An off-centre donor in a parabolic dot and a magnetic field

The confinement has ω_x = 2, ω_y = 2 and ω_z = 4, and B = 1 lies along z. In effective atomic units and without spin, H = ½(p + A)² + 2(x − 1)² + 2y² + 8z² − 1/r, with A = (−½y, ½x, 0). Enclose E, the lowest level with even parity under z → −z, in the 3D continuum.

Bounds, including intermediate ones, are rounded outwards (lower ones down, upper ones up), and each ε up to which W ≥ 0 is proved is rounded down. Gaps and percentages come from the printed numbers.

Expanded, H = H₀ − 1/r with H₀ = ½p² + 2.125ρ² + 8z² − 4x + ½L_z + 2, where ρ² = x² + y². Its normal modes have Ω⁴ − 9Ω² + 16 = 0, or Ω = 1.562 and 2.562; Ω = 4 along z. So its spectrum in the sector starts at E₀ ≈ 4.062.

By the diamagnetic inequality, 0.21(p + A)² − 1/r ≥ −0.5/0.42. The rest of H is at least 3.073, so E ≥ 1.882. Giving 0.2p² to the attraction puts its level n = 1 at −0.5/0.4. Then H₀ − 0.2p² has Ω⁴ − 5.6Ω² + 5.29 = 0, or Ω = 1.097 and 2.097; Ω = 3.098 along z; and a classical minimum of −2/23, so it's at least 3.059. Together, E ≥ 1.809. From above, the trial function e^(−λr) with nℓ, m = 1s, 0 has ⟨H⟩ = 0.5λ² − λ + 2 + 12.25/λ², and λ = 2.5 gives E ≤ 4.585.

To prove E ≥ ε, show that H − ε has no negative eigenvalue. For a share t of the kinetic energy, write H − ε = [t(p² + λ²)/2 − 1/r] + W. The bracket is diagonal in the Sturmians, which are Coulomb functions with the common exponent λ and ⟨1/r⟩ = 1. Its entries are tλn − 1, with n = radial nodes + ℓ + 1, so only the first few are negative. If W ≥ 0, then W ≥ WP(PWP)⁻¹PW for any projector P (Aronszajn), and with P on a few Sturmians that leaves a finite matrix. For one function φ, with w = ⟨s, Wφ⟩ on each Sturmian s, the determinant changes sign, so that one negative eigenvalue is lifted, if ⟨φ, Wφ⟩ + Σw²/(tλn − 1) < 0. Sturmians left out of a table have w = 0.

Take t = 0.22, λ = 3 and ε = 2.56. Then H₀ − 0.11p² has Ω⁴ − 7.13Ω² + 9.394 = 0, or Ω = 1.3207 and 2.3207; Ω = 3.5327 along z; and a classical minimum of −22/613, so it's at least 3.5511. That is at least ε + tλ²/2 = 3.55, so W ≥ 0. For the single Sturmian φ with nℓ, m = 1s, 0, which L_z annihilates,
  Wφ = [2.34/r − 5.06 + 2.125ρ² + 8z² − 4x]φ.
The table has each operator's element between s and φ at λ = 1. By scaling, w is their sum with the weights −5.06/3 ≈ −1.6867, 2.125/3³ ≈ 0.078704, 8/3³ ≈ 0.29630 and −4/3² ≈ −0.44444, plus 2.34 for s = φ.
s (nℓ, m) | overlap | ρ² | z² | x | w | tλn − 1 | w²/(tλn − 1)
1s, 0 | 1 | 2 | 1 | 0 | 1.107 | −0.34 | −3.604
2s, 0 | −√2/2 | −3√2 | −3√2/2 | 0 | 0.2302 | 0.32 | 0.1656
2p, 1 | 0 | 0 | 0 | −1 | 0.4444 | 0.32 | 0.6172
2p, −1 | 0 | 0 | 0 | 1 | −0.4444 | 0.32 | 0.6172
3s, 0 | 0 | 2√3 | √3 | 0 | 0.7858 | 0.98 | 0.6301
3p, 1 | 0 | 0 | 0 | 1/2 | −0.2222 | 0.98 | 0.05038
3p, −1 | 0 | 0 | 0 | −1/2 | 0.2222 | 0.98 | 0.05038
3d, 0 | 0 | −√6 | √6 | 0 | 0.5330 | 0.98 | 0.2899
4s, 0 | 0 | −1 | −1/2 | 0 | −0.2269 | 1.64 | 0.03139
4d, 0 | 0 | 1 | −1 | 0 | −0.2176 | 1.64 | 0.02887
The last column and ⟨φ, Wφ⟩ = 1.107 add up to −0.016 < 0. That lifts the bracket's only negative entry, so E ≥ 2.56.

Now P takes all Sturmians with n ≤ N. The upper bound is Rayleigh–Ritz's in the same shells, with its own λ, and both are checked in interval arithmetic.
N | functions | λ | t | lower | upper | gap/binding | seconds, given λ
1 | 1 | 3 | 0.22 | 2.56 | 4.6 | 1.7 | 0.02
2 | 4 | 4 | 0.134 | 2.67 | 3.78 | 0.94 | 0.02
3 | 10 | 4 | 0.125 | 2.78 | 3.28 | 0.42 | 0.03
5 | 35 | 4 | 0.117 | 2.863 | 2.950 | 0.074 | 0.04
7 | 84 | 5 | 0.0804 | 2.8788 | 2.8914 | 0.011 | 0.09
10 | 220 | 5 | 0.08021 | 2.88157 | 2.88203 | 3.9e-4 | 0.7
14 | 560 | 6 | 0.05842 | 2.881712 | 2.881727 | 1.3e-5 | 7
With E₀ ≈ 4.0615528, the binding energy obeys 1.179825 ≤ E₀ − E ≤ 1.179841, and relative gaps use its lower end. The earlier lower bounds fall short of the best upper one by 85% (diamagnetic inequality), 91% (shared kinetic energy) and 27% (one-function projection).

Keeping only the lowest angular momenta, at N = 10 and the same λ, with t searched afresh:
max ℓ | its weight in ψ at N = 14 (uncertified) | lower | upper
0 | 0.5423 | 2.44 | 4.3
1 | 0.2957 | 2.73 | 3.54
2 | 0.1130 | 2.840 | 3.16
3 | 0.0349 | 2.864 | 3.00
4 | 0.0102 | 2.8759 | 2.923

At N = 10 and λ = 5, a small t leaves more Sturmians with tλn < 1, and a large t makes W ≥ 0 fail sooner:
t | 1/(tλ) | W ≥ 0 is proved up to ε = | lower
0.008 | 25.0 | 3.944 | none found
0.02 | 10.0 | 3.768 | 2.69
0.04 | 5.00 | 3.474 | 2.868
0.08021 | 2.49 | 2.8816 | 2.88157
0.16 | 1.25 | 1.698 | 1.69

The best Ritz function's moments (uncertified), with the first trial's in brackets, are ⟨1/r⟩ ≈ 1.41 (2.50), ⟨x²⟩ ≈ 0.762 (0.160), ⟨y²⟩ ≈ 0.204 (0.160), ⟨z²⟩ ≈ 0.116 (0.160), ⟨x⟩ ≈ 0.709 (0) and ⟨L_z⟩ ≈ −0.255 (0).

Other levels, bounded the same way:
sector | level | lower | upper | level − E ≥ | ≤
odd in z | 1 | 7.1428 | 7.1432 | 4.2610 | 4.2615

The sector's lowest level of H + gx is concave in g, and its slope is the mean ⟨x⟩. So the chords between lower bounds at ±g and E ≤ 2.881727 enclose that mean.
g | lower at g | lower at −g | mean ≥ | ≤
1 | 3.458340 | 2.019227 | 0.57 | 0.87
0.1 | 2.951151 | 2.809350 | 0.694 | 0.724
0.01 | 2.888775 | 2.874578 | 0.704 | 0.715